Necessary and sufficient conditions for the Pöschl–Teller well to bind in two dimensions

In the continuum in two dimensions, H = −∇² − g v(r) (ħ = 1, mass ½), with v(r) = sech²(r). For angular momenta m = 1, 2, 3, 5, 6, 7 and 12, bound the coupling at which the first bound state appears.

Bounds and their coefficients are rounded outwards (lower bounds down, sufficient couplings up). The table of lower bounds and the errors come from the printed numbers.

With t = ln r and λ = m, a sector binds exactly when some w(t), which stands for the radial function, has ∫(w′² + λ²w²) dt < g∫q w² dt, where q = r²v. Hölder's inequality and the sharp Sobolev inequality on the line then require g^p I(p) ≥ C(2λ)^(2p−1), with I(p) = ∫q^p dt and C = p^p Γ(p)²/((p − 1)^(p−1) Γ(2p)) (Glaser–Martin–Grosse–Thirring). p = 1 is Bargmann's condition.

I(1) = ∫ r sech²(r) dr ≈ 0.693147, so g ≥ 2.8853λ
I(5/4) = ∫ r^(3/2) (sech(r))^(5/2) dr ≈ 0.498275, so g ≥ 4.5018λ^(6/5)
I(3/2) = ∫ r² sech³(r) dr ≈ 0.367096, so g ≥ 4.9811λ^(4/3)
I(2) = ∫ r³ sech⁴(r) dr ≈ 0.208395, so g ≥ 5.0588λ^(3/2)
I(3) = ∫ r⁵ sech⁶(r) dr ≈ 0.0739129, so g ≥ 4.6011λ^(5/3)
I(4) = ∫ r⁷ sech⁸(r) dr ≈ 0.0279591, so g ≥ 4.1962λ^(7/4)
I(6) = ∫ r¹¹ sech¹²(r) dr ≈ 0.00437960, so g ≥ 3.6885λ^(11/6)
p → ∞ is Hardy's bound. q peaks at r ≈ 1.20, where dq/dr = 2r(1 − r tanh(r)) sech²(r) vanishes, and q ≤ 0.43923 gives g ≥ 2.2767λ².

The resulting lower bounds on g are:
m | p = 1 | 5/4 | 3/2 | 2 | 3 | 4 | 6 | ∞
1 | 2.88 | 4.50 | 4.98 | 5.058 | 4.60 | 4.19 | 3.68 | 2.27
2 | 5.77 | 10.3 | 12.5 | 14.30 | 14.60 | 14.11 | 13.1 | 9.10
3 | 8.65 | 16.8 | 21.5 | 26.2 | 28.71 | 28.69 | 27.6 | 20.4
5 | 14.4 | 31.0 | 42.5 | 56.5 | 67.2 | 70.15 | 70.51 | 56.9
6 | 17.3 | 38.6 | 54.3 | 74.3 | 91.1 | 96.5 | 98.505 | 81.9
7 | 20.1 | 46.5 | 66.6 | 93.6 | 117 | 126.4 | 130.67 | 111
12 | 34.6 | 88.7 | 136 | 210 | 289 | 324 | 351.0 | 327

Any trial w gives a sufficient coupling, the left side's integral over the right's. Calogero's has a kink at r = R, and the Sobolev optimizers are smooth.
m = 1: min(r/R, R/r) with R = 1.1 gives 2/0.31295, or 6.40. sech(ln(r/1.1)) gives (8/3)/0.518058, or 5.148.
m = 2: min(r/R, R/r)² with R = 1.2 gives 4/0.19244, or 20.8. sech²(ln(r/1.1)) gives (32/5)/0.432119, or 14.811.
m = 3: min(r/R, R/r)³ with R = 1.2 gives 6/0.13679, or 43.9. sech²(3 ln(r/1.1)/2) gives (48/5)/0.330947, or 29.01.
m = 5: min(r/R, R/r)⁵ with R = 1.2 gives 10/0.085509, or 117.0. sech⁵(ln(r/1.2)) gives (5120/231)/0.311497, or 71.16.
m = 6: min(r/R, R/r)⁶ with R = 1.2 gives 12/0.071821, or 167.1. sech⁵(6 ln(r/1.2)/5) gives (2048/77)/0.269459, or 98.71.
m = 7: min(r/R, R/r)⁷ with R = 1.2 gives 14/0.061863, or 227. sech⁵(7 ln(r/1.2)/5) gives (1024/33)/0.236613, or 131.15.
m = 12: min(r/R, R/r)¹² with R = 1.2 gives 24/0.036422, or 659. sech⁸(3 ln(r/1.2)/2) gives (786432/12155)/0.1789376, or 361.59.

A validated node count gives the true thresholds, and relative errors are measured from the middle of its interval. The table has them for the better upper bound and for the best finite p above. Its last columns share out the latter's loss, unless that is negligible, between the two inequalities, in the true state (uncertified).
m | between | upper bound's error | p | its error | Hölder's share | Sobolev's
1 | 5.1174 and 5.1175 | 0.60% | 2 | 1.2% | 71% | 29%
2 | 14.7299 and 14.7300 | 0.55% | 3 | 0.88% | 64% | 36%
3 | 28.871 and 28.872 | 0.48% | 3 | 0.56% | 63% | 37%
5 | 70.786 and 70.787 | 0.53% | 6 | 0.39% | 56% | 44%
6 | 98.5679 and 98.5680 | 0.14% | 6 | 0.064% | 70% | 30%
7 | 130.901 and 130.902 | 0.19% | 6 | 0.18% | 59% | 41%
12 | 360.858 and 360.859 | 0.20% | 6 | 2.7% | 53% | 47%